Low levels of a power plus a logarithm in two dimensions, bounded by tangent power laws

In the continuum in two dimensions, H = −∇² + V(r) (ħ = 1, mass ½), with V(r) = r² + 4 ln r. A level (n,ℓ) has n radial nodes and angular momentum ℓ. Bound (0,0), (0,1), (0,2), (1,1), (0,3), (1,2), (0,4), (2,1) and (1,3), with errors relative to each level's kinetic energy.

Bounds are rounded outwards (lower ones down, upper ones up). Errors and gaps come from the printed numbers.

Here V′ = 4/r + 2r is positive, and V″ = 2 − 4/r². If V is a convex function of h(r), each tangent c + a h lies below V and bounds every level from below, by min–max. Concavity gives upper bounds. Any contact radius t is valid. The tables round the best t, and give the tangent's a and c, the level in the potential a h, and the bound that results. Errors are measured from the middle of the node count's intervals, in the last table.

For h = −1/r, rV″ + 2V′ = 4/r + 6r is positive, so V is convex in h. Then a = 4t + 2t³ and c = 4 + 3t² + 4 ln(t). The Coulomb levels give E ≥ c − 0.25a²/N², with N = n + ℓ + 0.5. This is best where t³V′ = 4t² + 2t⁴ equals 2N².
level | N | t | a | c | level of a h | lower | error
(0,0) | 0.5 | 0.34 | 1.4386 | 0.032 | −2.070 | −2.04 | 76%
(0,1) | 1.5 | 0.9 | 5.058 | 6.009 | −2.843 | 3.16 | 36%
(0,2) | 2.5 | 1.3 | 9.594 | 10.119 | −3.682 | 6.43 | 26%
(1,1) | 2.5 | 1.3 | 9.594 | 10.119 | −3.682 | 6.43 | 62%
(0,3) | 3.5 | 1.62 | 14.983 | 13.803 | −4.581 | 9.22 | 20%
(1,2) | 3.5 | 1.62 | 14.983 | 13.803 | −4.581 | 9.22 | 51%
(0,4) | 4.5 | 1.9 | 21.318 | 17.397 | −5.611 | 11.78 | 17%
(2,1) | 3.5 | 1.62 | 14.983 | 13.803 | −4.581 | 9.22 | 73%
(1,3) | 4.5 | 1.9 | 21.318 | 17.397 | −5.611 | 11.78 | 43%

For h = r², rV″ − V′ = −8/r is negative, so V is concave in h. Then a = 2/t² + 1 and c = 4 ln(t) − 2. The oscillator gives E ≤ c + M√a, with M = 4n + 2ℓ + 2. This is best where t³V′ = 4t² + 2t⁴ equals 0.5M².
level | M | t | a | c | level of a h | upper | error
(0,0) | 2 | 0.64 | 5.883 | −3.785 | 4.851 | 1.07 | 52%
(0,1) | 4 | 1.11 | 2.6232 | −1.583 | 6.479 | 4.90 | 18%
(0,2) | 6 | 1.47 | 1.9255 | −0.459 | 8.326 | 7.87 | 9.0%
(1,1) | 8 | 1.77 | 1.6384 | 0.284 | 10.240 | 10.53 | 18%
(0,3) | 8 | 1.77 | 1.6384 | 0.284 | 10.240 | 10.53 | 5.4%
(1,2) | 10 | 2 | 1.5000 | 0.77259 | 12.24745 | 13.03 | 12%
(0,4) | 10 | 2 | 1.5000 | 0.77259 | 12.24745 | 13.03 | 3.7%
(2,1) | 12 | 2.3 | 1.3781 | 1.332 | 14.087 | 15.42 | 15%
(1,3) | 12 | 2.3 | 1.3781 | 1.332 | 14.087 | 15.42 | 8.3%

For h = ln r, rV″ + V′ = 4r is positive, so V is convex in h. Then a = 4 + 2t² and c = t² − 2t² ln(t). By scaling, E ≥ c + a[ε − ½ ln a], where ε is a node-count bound for −∇² + ln r.
level | ε | t | a | c | level of a h | lower | error
(0,0) | 0.5265 | 0.49 | 4.4802 | 0.583 | −1.001 | −0.42 | 9.6%
(0,1) | 1.3861 | 0.99 | 5.960 | 1.000 | 2.942 | 3.94 | 12%
(0,2) | 1.8443 | 1.37 | 7.754 | 0.695 | 6.360 | 7.05 | 11%
(1,1) | 2.0094 | 1.53 | 8.682 | 0.350 | 8.064 | 8.41 | 23%
(0,3) | 2.1578 | 1.69 | 9.712 | −0.141 | 9.917 | 9.77 | 9.4%
(1,2) | 2.2758 | 1.81 | 10.552 | −0.611 | 11.582 | 10.97 | 22%
(0,4) | 2.3962 | 1.95 | 11.605 | −1.276 | 13.583 | 12.30 | 8.3%
(2,1) | 2.3943 | 1.95 | 11.605 | −1.276 | 13.561 | 12.28 | 30%
(1,3) | 2.4881 | 2.1 | 12.820 | −2.134 | 15.545 | 13.41 | 20%

A validated node count gives the true levels. They are shown with the gap between the best bounds above, the uncertified kinetic energy and mean radius, and the local power 1 + rV″/V′ there:
level | E between | envelope gap | ⟨T⟩ | ⟨r⟩ | power
(0,0) | −0.187 and −0.186 | 61% | 2.43 | 0.568 | 0.28
(0,1) | 4.315 and 4.316 | 30% | 3.25 | 1.04 | 0.70
(0,2) | 7.494 and 7.495 | 20% | 4.17 | 1.41 | 1.00
(1,1) | 9.600 and 9.601 | 41% | 5.12 | 1.62 | 1.14
(0,3) | 10.250 and 10.251 | 15% | 5.13 | 1.71 | 1.19
(1,2) | 12.302 and 12.303 | 34% | 6.10 | 1.88 | 1.28
(0,4) | 12.804 and 12.805 | 12% | 6.10 | 1.97 | 1.32
(2,1) | 14.366 and 14.367 | 44% | 7.07 | 2.06 | 1.36
(1,3) | 14.834 and 14.835 | 28% | 7.09 | 2.12 | 1.38

Of the eight steps between these levels in order of energy, the envelopes prove (0,0) < (0,1), (0,1) < (0,2), (0,2) < (1,1) and (0,3) < (1,2).